LiHe₃⁸⁺ as a long rectangle: a lower bound from the local energy of a combination of Slater functions

An electron moves around these fixed nuclei, with positions (x, y, z) in bohr:
  1: charge 3 at (0.75, 0.38, 0)
  2: charge 2 at (0.75, −0.82, 0)
  3: charge 2 at (−1.65, 0.38, 0)
  4: charge 2 at (−1.65, −0.82, 0)
E is the ground-state energy. In atomic units, without the constant repulsion between the nuclei, H = −∇²/2 + V, where V is the sum over the nuclei of −(charge)/(distance from the nucleus). Write Δ for ∇².
A variational calculation with many Gaussians gives E ≈ −7.85 (computed). The task is to prove a lower bound without a basis set.

Terms that are alike share a coefficient, and are written as sums:
  Σ is over all the nuclei
  Σ_A is over nucleus 1
  Σ_C is over nucleus 3
  Σ_K is over the pair (1, 2), 1.2 apart
  Σ_L is over the pair (3, 4), 1.2 apart
  Σ_M is over the pair (1, 3), 2.4 apart
  Σ_N is over the pair (2, 4), 2.4 apart
  Σ_O is over the pair (1, 4), 2.7 apart
  Σ_P is over the pair (2, 3), 2.7 apart
Inside a sum, a is the electron's distance from the first nucleus and b from the second. So |∇a| = 1 and Δa = 2/a, and c = ∇a·∇b is the cosine of the angle between the directions to the two nuclei. Also r² = x² + y² + z².

For a positive function P, which may have cusps but no kink across a surface, the local energy of φ = P is
  W = Hφ/φ = V − ΔP/(2P).
For any state ψ, integration by parts gives ⟨ψ|H − W|ψ⟩ = ∫|∇ψ − ψ∇φ/φ|²/2 ≥ 0, so E ≥ inf W (Barta's inequality). If P is a linear combination of fixed functions, W ≥ a given bound is one linear constraint on the coefficients for each point, so the best bound comes from linear programs, and needs no integrals. Only a few constraints are active. Adding a multiple of f to P changes W at the rate ((V − W)f − Δf/2)/P. The sum of these rates, weighted by the active constraints' Lagrange multipliers, is the rate at which the best bound starts to change, so it gives the coefficient's sign. The exception is an f that outgrows P far away, as a negative coefficient would then make P negative. Limits are for ε → 0⁺. Where W diverges, the constraint is that its leading coefficient is not negative, and the rates are those of that coefficient. The rates use the printed coefficients. Multipliers and optimized values are only computed. The multipliers add up to 1, apart from those where W diverges, and negligible ones are left out. “Proved” means that P > 0 and W ≥ the bound were verified for all configurations by interval arithmetic on boxes, with 1/r as a coordinate far away, and with each pole bounded through its coefficient. Proved bounds are rounded down, and the gaps and their percentages come from the bounds and E as printed.

Far away, W tends to −k²/2 if P falls off as exp(−kr), so the bound can only approach E if k ≤ √(−2E) ≈ 3.96. Start with equal orbitals on all the nuclei, P = Σ(exp(−3.7a)). At a nucleus, W has a pole with coefficient 3.7/P minus the charge. For one nucleus of each kind:
  nucleus 1: P ≈ 1.012, coefficient 0.656
  nucleus 2: P ≈ 1.012, coefficient 1.656
  nucleus 3: P ≈ 1.012, coefficient 1.656
  nucleus 4: P ≈ 1.012, coefficient 1.656
No pole is negative, and E ≥ −10.9 is proved, which leaves a gap of 3.1 to the computed E. W is lowest at (−0.39, −0.15, 0), 1.3 from nuclei 1 and 2, which is constraint (1).

Each new term comes from a scan of simple ones, with exponents and constants sized from the variational calculation. Every candidate in turn is added, with all the coefficients roughly optimized, and is set aside if that fails or makes them very large. One of the rest is picked by how close its bound comes to the computed E, with a penalty for a long formula. The other candidates shown are sampled afterwards, favouring those that gain, but leaving out any that beat it or nearly tie. Pairs of the candidates shown are tried too, though some may be skipped. A pair is kept only if it looks clearly better than those tried that include the term picked and have no tiny coefficient. The search also tries dropping a term that it added earlier. These tries are reported only when they are adopted.

Round 1. About 200 candidates are tried for a term βf, including these:
  f = Σ_L(a exp(−3.7b)), Δf = Σ_L((2/a − 7.4a/b + 13.69a − 7.4c) exp(−3.7b)). It outgrows P far away, so β ≥ 0.
  f = Σ_L(exp(−1.85a − 1.85b)), Δf = Σ_L((−3.7/a − 3.7/b + 6.845(1 + c)) exp(−1.85a − 1.85b)).
  f = Σ_O((a² − b²) exp(−6a)), Δf = Σ_O((−36a + 12b²/a + 36a² − 36b² + 24bc) exp(−6a)).
  f = Σ_K(ab exp(−1.85a − 1.85b)), Δf = Σ_K((2a/b + 2b/a − 3.7a(2 + c) − 3.7b(2 + c) + 2c + 6.845ab(1 + c)) exp(−1.85a − 1.85b)). It outgrows P far away, so β ≥ 0.
  f = Σ_O((a + b) exp(−1.85a − 1.85b)), Δf = Σ_O((2/a − 3.7(a + b)/a + 2/b − 3.7(a + b)/b − 7.4(1 + c) + 6.845(1 + c)(a + b)) exp(−1.85a − 1.85b)). It outgrows P far away, so β ≥ 0.
  f = Σ_K(exp(−1.85a − 1.85b)/(a + b)), Δf = Σ_K((−3.7/(a(a + b)) − 3.7/(b(a + b)) + 6.845(1 + c)/(a + b) − 2/(a(a + b)²) − 2/(b(a + b)²) + 7.4(1 + c)/(a + b)² + 4(1 + c)/(a + b)³) exp(−1.85a − 1.85b)).
  f = Σ_M((b − a) exp(−3.7b)), Δf = Σ_M((−2/a + 2/b − 7.4(b − a)/b + 7.4(c − 1) + 13.69(b − a)) exp(−3.7b)).
With all the coefficients optimized again:
  f | rate at (1) | best β | bound
  Σ_L(a exp(−3.7b)) | 0.24 | 0.48 | −10.73
  Σ_L(exp(−1.85a − 1.85b)) | 0.22 | 0.64 | −10.73
  Σ_O((a² − b²) exp(−6a)) | 0.68 | no gain (meaning under about 1% of what is left to gain)
  Σ_K(ab exp(−1.85a − 1.85b)) | 2.2 | 2.0 | −9.95
  Σ_O((a + b) exp(−1.85a − 1.85b)) | 4.1 | 23 | −9.70
  Σ_K(exp(−1.85a − 1.85b)/(a + b)) | −0.064 | no gain
  Σ_M((b − a) exp(−3.7b)) | 1.4 | 0.072 | −10.73
Keep Σ_O((a + b) exp(−1.85a − 1.85b)), so that P = Σ(exp(−3.7a)) + β Σ_O((a + b) exp(−1.85a − 1.85b)).
With β = 23, E ≥ −9.71 is proved, which leaves a gap of 1.9.
At the optimum, the active constraints are:
  (1) (0.94, −0.19, 0), 0.60 from nucleus 1: multiplier 1
  (2) (0.75 + ε, 0.38, 0), on nucleus 1: the coefficient of 1/ε in W, multiplier 0.86

Round 2. About 200 candidates are tried for a term γf, including these:
  f = y exp(−6√(0.5 + r²)), Δf = (36r²y/(0.5 + r²) + 6r²y/((0.5 + r²)√(0.5 + r²)) − 30y/√(0.5 + r²)) exp(−6√(0.5 + r²)).
  f = Σ_K(exp(−2.96a − 0.74b)), Δf = Σ_K((−5.92/a − 1.48/b + 0.5476(17 + 8c)) exp(−2.96a − 0.74b)).
  f = Σ_K(b exp(−3.7a)), Δf = Σ_K((2/b − 7.4b/a + 13.69b − 7.4c) exp(−3.7a)).
  f = Σ_M(exp(−0.74a − 2.96b)), Δf = Σ_M((−1.48/a − 5.92/b + 0.5476(17 + 8c)) exp(−0.74a − 2.96b)).
  f = Σ_M(exp(−2.96a − 0.74b)), Δf = Σ_M((−5.92/a − 1.48/b + 0.5476(17 + 8c)) exp(−2.96a − 0.74b)).
  f = Σ_K(exp(−1.85a − 1.85b)), Δf = Σ_K((−3.7/a − 3.7/b + 6.845(1 + c)) exp(−1.85a − 1.85b)).
  f = Σ_M((b − a) exp(−3.7b)).
With all the coefficients optimized again:
  f | rates at (1), (2) | weighted sum | best γ | bound
  y exp(−6√(0.5 + r²)) | 0.00021, −0.0011 | −0.00074 | −35 | −9.68
  Σ_K(exp(−2.96a − 0.74b)) | 0.93, −0.013 | 0.92 | 1.9 | −8.73
  Σ_K(b exp(−3.7a)) | −1.4, 0.58 | −0.90 | −0.21 | −9.51
  Σ_M(exp(−0.74a − 2.96b)) | −0.0022, −0.0013 | −0.0033 | no gain
  Σ_M(exp(−2.96a − 0.74b)) | −0.026, −0.0053 | −0.031 | no gain
  Σ_K(exp(−1.85a − 1.85b)) | 1.4, −0.087 | 1.3 | 1.4 | −8.79
  Σ_M((b − a) exp(−3.7b)) | −0.0011, −0.00060 | −0.0016 | no gain
Keep Σ_K(exp(−2.96a − 0.74b)), so that P = Σ(exp(−3.7a)) + β Σ_O((a + b) exp(−1.85a − 1.85b)) + γ Σ_K(exp(−2.96a − 0.74b)).
With γ = 2 and β = 13, E ≥ −8.74 is proved, which leaves a gap of 0.89.
At the optimum, the active constraints are:
  (1) (−1.84, −0.17, 0), 0.58 from nucleus 3: multiplier 0.48
  (2) (0.78, 0.69, 0), 0.31 from nucleus 1: multiplier 0.36
  (3) (1.04, −0.36, 0.16), 0.57 from nucleus 2: multiplier 0.16

Round 3. So far k = 3.7. Try other values in P = Σ(exp(−ka)) + β Σ_O((a + b) exp(−0.5ka − 0.5kb)) + γ Σ_K(exp(−0.8ka − 0.2kb)), optimizing the coefficients for each:
  k = 2.8: −11.91
  k = 3.1: −9.56
  k = 3.4: −8.56
  k = 3.7: −8.73
  k = 3.9: −9.05
Keep k = 3.4, so that P = Σ(exp(−3.4a)) + β Σ_O((a + b) exp(−1.7a − 1.7b)) + γ Σ_K(exp(−2.72a − 0.68b)).
With γ = 1.6 and β = 3, E ≥ −8.57 is proved, which leaves a gap of 0.72.
At the optimum, the active constraints are:
  (1) (−1.64, −0.2, 0), 0.58 from nucleus 3: multiplier 0.48
  (2) (0.52, −0.33, 0), 0.54 from nucleus 2: multiplier 0.42
  (3) (0.74, 0.43, 0), 0.051 from nucleus 1: multiplier 0.1

Round 4. About 200 candidates are tried for a term δf, including these:
  f = Σ_O(exp(−0.68a − 2.72b)), Δf = Σ_O((−1.36/a − 5.44/b + 0.4624(17 + 8c)) exp(−0.68a − 2.72b)).
  f = Σ_P(b² exp(−3.4a)), Δf = Σ_P((6 − 6.8b²/a + 11.56b² − 13.6bc) exp(−3.4a)). It outgrows P far away, so δ ≥ 0.
  f = Σ_M(exp(−0.68a − 2.72b)), Δf = Σ_M((−1.36/a − 5.44/b + 0.4624(17 + 8c)) exp(−0.68a − 2.72b)).
  f = Σ_P((a − b)² exp(−1.7a − 1.7b)), Δf = Σ_P((4(a − b)/a − 3.4(a − b)²/a − 4(a − b)/b − 3.4(a − b)²/b + 4(1 − c) + 5.78(1 + c)(a − b)²) exp(−1.7a − 1.7b)).
  f = Σ_P(ab exp(−1.7a − 1.7b)), Δf = Σ_P((2a/b + 2b/a − 3.4a(2 + c) − 3.4b(2 + c) + 2c + 5.78ab(1 + c)) exp(−1.7a − 1.7b)). It outgrows P far away, so δ ≥ 0.
  f = Σ_A(exp(−6a)), Δf = Σ_A((36 − 12/a) exp(−6a)).
With all the coefficients optimized again:
  f | rates at (1), (2), (3) | weighted sum | best δ | bound
  Σ_O(exp(−0.68a − 2.72b)) | 0.12, −0.0057, −0.018 | 0.053 | 0.76 | −8.54
  Σ_P(b² exp(−3.4a)) | −0.0041, −5.7, −3.0 | −2.7 | no gain
  Σ_M(exp(−0.68a − 2.72b)) | 0.062, −0.0075, −0.040 | 0.023 | 1.1 | −8.55
  Σ_P((a − b)² exp(−1.7a − 1.7b)) | 0.13, 0.14, −0.096 | 0.11 | 2.6 | −8.40
  Σ_P(ab exp(−1.7a − 1.7b)) | 0.028, 0.0052, −0.21 | −0.0054 | no gain
  Σ_A(exp(−6a)) | −0.000020, −0.28, 22 | 2.1 | 0.098 | −8.51
Keep Σ_P((a − b)² exp(−1.7a − 1.7b)), so that P = Σ(exp(−3.4a)) + β Σ_O((a + b) exp(−1.7a − 1.7b)) + γ Σ_K(exp(−2.72a − 0.68b)) + δ Σ_P((a − b)² exp(−1.7a − 1.7b)).
With δ = 2.6, γ = 1.6 and β = 1.9, E ≥ −8.4 is proved, which leaves a gap of 0.55.
At the optimum, the active constraints are:
  (1) (0.47, −0.19, 0), 0.64 from nucleus 1: multiplier 0.58
  (2) (0.71, 0.52, 0), 0.15 from nucleus 1: multiplier 0.38
  (3) (−0.31, −0.09, 0), 1.2 from nucleus 1: multiplier 0.04

Round 5. About 200 candidates are tried for a term ηf, including these:
  f = Σ_K((a − b) exp(−3.4a)), Δf = Σ_K((2/a − 2/b − 13.6 + 6.8b/a + 11.56a − 11.56b + 6.8c) exp(−3.4a)).
  f = Σ_O(b exp(−3.4a)), Δf = Σ_O((2/b − 6.8b/a + 11.56b − 6.8c) exp(−3.4a)).
  f = Σ_A(exp(−3.4a)), Δf = Σ_A((11.56 − 6.8/a) exp(−3.4a)).
  f = Σ_L(exp(−3.4a − 1.7b)), Δf = Σ_L((−6.8/a − 3.4/b + 2.89(5 + 4c)) exp(−3.4a − 1.7b)).
  f = Σ_L((b − a) exp(−3.4b)), Δf = Σ_L((−2/a + 2/b − 13.6 + 6.8a/b − 11.56a + 11.56b + 6.8c) exp(−3.4b)).
  f = Σ_P((a − b) exp(−3.4a)), Δf = Σ_P((2/a − 2/b − 13.6 + 6.8b/a + 11.56a − 11.56b + 6.8c) exp(−3.4a)).
With all the coefficients optimized again:
  f | rates at (1), (2), (3) | weighted sum | best η | bound
  Σ_K((a − b) exp(−3.4a)) | 1.3, −4.9, 0.26 | −1.1 | −1.1 | −8.22
  Σ_O(b exp(−3.4a)) | −1.5, 3.7, −0.92 | 0.50 | 0.055 | −8.38
  Σ_A(exp(−3.4a)) | −0.36, 1.3, −0.20 | 0.28 | 1.9 | −8.27
  Σ_L(exp(−3.4a − 1.7b)) | −0.00030, −0.000075, −0.028 | −0.0013 | no gain
  Σ_L((b − a) exp(−3.4b)) | 0.00048, −0.00058, 0.042 | 0.0017 | no gain
  Σ_P((a − b) exp(−3.4a)) | 1.5, 0.21, 0.67 | 0.98 | 0.26 | −8.30
Keep Σ_K((a − b) exp(−3.4a)), so that P = Σ(exp(−3.4a)) + β Σ_O((a + b) exp(−1.7a − 1.7b)) + γ Σ_K(exp(−2.72a − 0.68b)) + δ Σ_P((a − b)² exp(−1.7a − 1.7b)) + η Σ_K((a − b) exp(−3.4a)).
With η = −1, δ = 3, γ = 7 and β = 9, E ≥ −8.23 is proved, which leaves a gap of 0.38.
At the optimum, the active constraints are:
  (1) (0.4, 0.46, 0), 0.36 from nucleus 1: multiplier 0.79
  (2) (0.99, −0.46, 0), 0.43 from nucleus 2: multiplier 0.21

Round 6. About 200 candidates are tried for a term ζf, including these:
  f = Σ_M((a − b) exp(−3.4a)), Δf = Σ_M((2/a − 2/b − 13.6 + 6.8b/a + 11.56a − 11.56b + 6.8c) exp(−3.4a)).
  f = Σ_P((a² − b²) exp(−6a)), Δf = Σ_P((−36a + 12b²/a + 36a² − 36b² + 24bc) exp(−6a)).
  f = Σ_C(a² exp(−3.4a)), Δf = Σ_C((6 − 20.4a + 11.56a²) exp(−3.4a)). It outgrows P far away, so ζ ≥ 0.
  f = Σ_M((a − b)² exp(−1.7a − 1.7b)), Δf = Σ_M((4(a − b)/a − 3.4(a − b)²/a − 4(a − b)/b − 3.4(a − b)²/b + 4(1 − c) + 5.78(1 + c)(a − b)²) exp(−1.7a − 1.7b)).
  f = Σ_O(exp(−3a − 3b)), Δf = Σ_O((−6/a − 6/b + 18 + 18c) exp(−3a − 3b)).
  f = Σ_O((b² − a²) exp(−6b)), Δf = Σ_O((12a²/b − 36b − 36a² + 24ac + 36b²) exp(−6b)).
  f = Σ_O(b exp(−3.4a)).
With all the coefficients optimized again:
  f | rates at (1), (2) | weighted sum | best ζ | bound
  Σ_M((a − b) exp(−3.4a)) | 0.62, 0.39 | 0.57 | 0.33 | −8.10
  Σ_P((a² − b²) exp(−6a)) | 0.012, 3.1 | 0.66 | 0.033 | −8.20
  Σ_C(a² exp(−3.4a)) | −0.010, −0.0027 | −0.0085 | no gain
  Σ_M((a − b)² exp(−1.7a − 1.7b)) | 0.085, −0.022 | 0.063 | 1.8 | −8.13
  Σ_O(exp(−3a − 3b)) | 0.00045, −0.00019 | 0.00032 | 180 | −8.19
  Σ_O((b² − a²) exp(−6b)) | −0.000020, −0.0000099 | −0.000018 | no gain
  Σ_O(b exp(−3.4a)) | −0.35, −0.49 | −0.38 | −0.20 | −8.15
Keep Σ_M((a − b) exp(−3.4a)), so that P = Σ(exp(−3.4a)) + β Σ_O((a + b) exp(−1.7a − 1.7b)) + γ Σ_K(exp(−2.72a − 0.68b)) + δ Σ_P((a − b)² exp(−1.7a − 1.7b)) + η Σ_K((a − b) exp(−3.4a)) + ζ Σ_M((a − b) exp(−3.4a)).
With ζ = 0.3, η = −1.54, δ = 7, γ = 9 and β = 6.7, E ≥ −8.11 is proved, which leaves a gap of 0.26.
At the optimum, the active constraints are:
  (1) (1.16, −0.54, 0), 0.50 from nucleus 2: multiplier 0.34
  (2) (1.01, 0.45, 0), 0.27 from nucleus 1: multiplier 0.32
  (3) (0.26, 0.35, 0), 0.49 from nucleus 1: multiplier 0.23
  (4) (−1.86, −0.27, 0), 0.59 from nucleus 4: multiplier 0.11

Round 7. About 200 candidates are tried for a term κf, including these:
  f = Σ_M((a − b)² exp(−1.7a − 1.7b)).
  f = Σ_N(exp(−3.4a − 1.7b)), Δf = Σ_N((−6.8/a − 3.4/b + 2.89(5 + 4c)) exp(−3.4a − 1.7b)).
  f = Σ_P(exp(−1.7a − 1.7b)), Δf = Σ_P((−3.4/a − 3.4/b + 5.78(1 + c)) exp(−1.7a − 1.7b)).
  f = Σ_L(a exp(−3.4b)), Δf = Σ_L((2/a − 6.8a/b + 11.56a − 6.8c) exp(−3.4b)).
  f = Σ_M((b² − a²) exp(−6b)), Δf = Σ_M((12a²/b − 36b − 36a² + 24ac + 36b²) exp(−6b)).
  f = Σ_A(a exp(−3.4a)), Δf = Σ_A((2/a − 13.6 + 11.56a) exp(−3.4a)).
With all the coefficients optimized again:
  f | rates at (1), (2), (3), (4) | weighted sum | best κ | bound
  Σ_M((a − b)² exp(−1.7a − 1.7b)) | −0.0142, −0.0294, 0.0656, −0.0168 | −0.0010 | no gain
  Σ_N(exp(−3.4a − 1.7b)) | −0.010, −0.00041, −0.0012, −0.00065 | −0.0039 | −12 | −8.067
  Σ_P(exp(−1.7a − 1.7b)) | −0.0036, −0.0034, −0.0030, −0.0013 | −0.0031 | −5.5 | −8.086
  Σ_L(a exp(−3.4b)) | −0.0011, −0.00043, −0.0028, −1.4 | −0.16 | −0.099 | −8.086
  Σ_M((b² − a²) exp(−6b)) | −0.0000026, −0.0000054, −0.00019, 2.2 | 0.24 | 0.057 | −8.086
  Σ_A(a exp(−3.4a)) | −0.013, −0.014, 0.14, −0.0024 | 0.023 | no gain
Keep Σ_N(exp(−3.4a − 1.7b)), so that P = Σ(exp(−3.4a)) + β Σ_O((a + b) exp(−1.7a − 1.7b)) + γ Σ_K(exp(−2.72a − 0.68b)) + δ Σ_P((a − b)² exp(−1.7a − 1.7b)) + η Σ_K((a − b) exp(−3.4a)) + ζ Σ_M((a − b) exp(−3.4a)) + κ Σ_N(exp(−3.4a − 1.7b)).
With κ = −12, ζ = 0.4, η = −2.2, δ = 6, γ = 12 and β = 9, E ≥ −8.08 is proved, which leaves a gap of 0.23.
At the optimum, the active constraints are:
  (1) (1.05, 0.42, 0), 0.30 from nucleus 1: multiplier 0.49
  (2) (0.29, 0.37, 0), 0.46 from nucleus 1: multiplier 0.42
  (3) (1.08, −0.56, 0), 0.42 from nucleus 2: multiplier 0.06
  (4) (0.29, −0.69, 0), 0.48 from nucleus 2: multiplier 0.02
  (5) (−1.87, −0.25, 0), 0.61 from nucleus 4: multiplier 0.01

Round 8. About 190 candidates are tried for a term νf, including these:
  f = Σ_K(exp(−1.7a − 1.7b)), Δf = Σ_K((−3.4/a − 3.4/b + 5.78(1 + c)) exp(−1.7a − 1.7b)).
  f = Σ_N(b exp(−3.4a)), Δf = Σ_N((2/b − 6.8b/a + 11.56b − 6.8c) exp(−3.4a)).
  f = Σ_A(exp(−6a)).
With all the coefficients optimized again:
  f | rates at (1), (2), (3), (4), (5) | weighted sum | best ν | bound
  Σ_K(exp(−1.7a − 1.7b)) | −0.039, −0.019, 0.25, 0.088, −0.0011 | −0.010 | no gain
  Σ_N(b exp(−3.4a)) | −0.0910, −0.0684, 1.41, −0.584, −0.000670 | −0.00040 | no gain
  Σ_A(exp(−6a)) | −0.16, −0.20, −0.034, −0.016, −0.0000036 | −0.16 | −0.42 | −8.025
Keep Σ_A(exp(−6a)), so that P = Σ(exp(−3.4a)) + β Σ_O((a + b) exp(−1.7a − 1.7b)) + γ Σ_K(exp(−2.72a − 0.68b)) + δ Σ_P((a − b)² exp(−1.7a − 1.7b)) + η Σ_K((a − b) exp(−3.4a)) + ζ Σ_M((a − b) exp(−3.4a)) + κ Σ_N(exp(−3.4a − 1.7b)) + ν Σ_A(exp(−6a)).
With ν = −0.4, κ = −20, ζ = 0.4, η = −2.7, δ = 9.7, γ = 14 and β = 11.6, E ≥ −8.029 is proved, which leaves a gap of 0.18.

In all, P = Σ(exp(−3.4a)) + 11.6 Σ_O((a + b) exp(−1.7a − 1.7b)) + 14 Σ_K(exp(−2.72a − 0.68b)) + 9.7 Σ_P((a − b)² exp(−1.7a − 1.7b)) − 2.7 Σ_K((a − b) exp(−3.4a)) + 0.4 Σ_M((a − b) exp(−3.4a)) − 20 Σ_N(exp(−3.4a − 1.7b)) − 0.4 Σ_A(exp(−6a))
gives E ≥ −8.029. The gap is 2.3% of the binding energy, −E.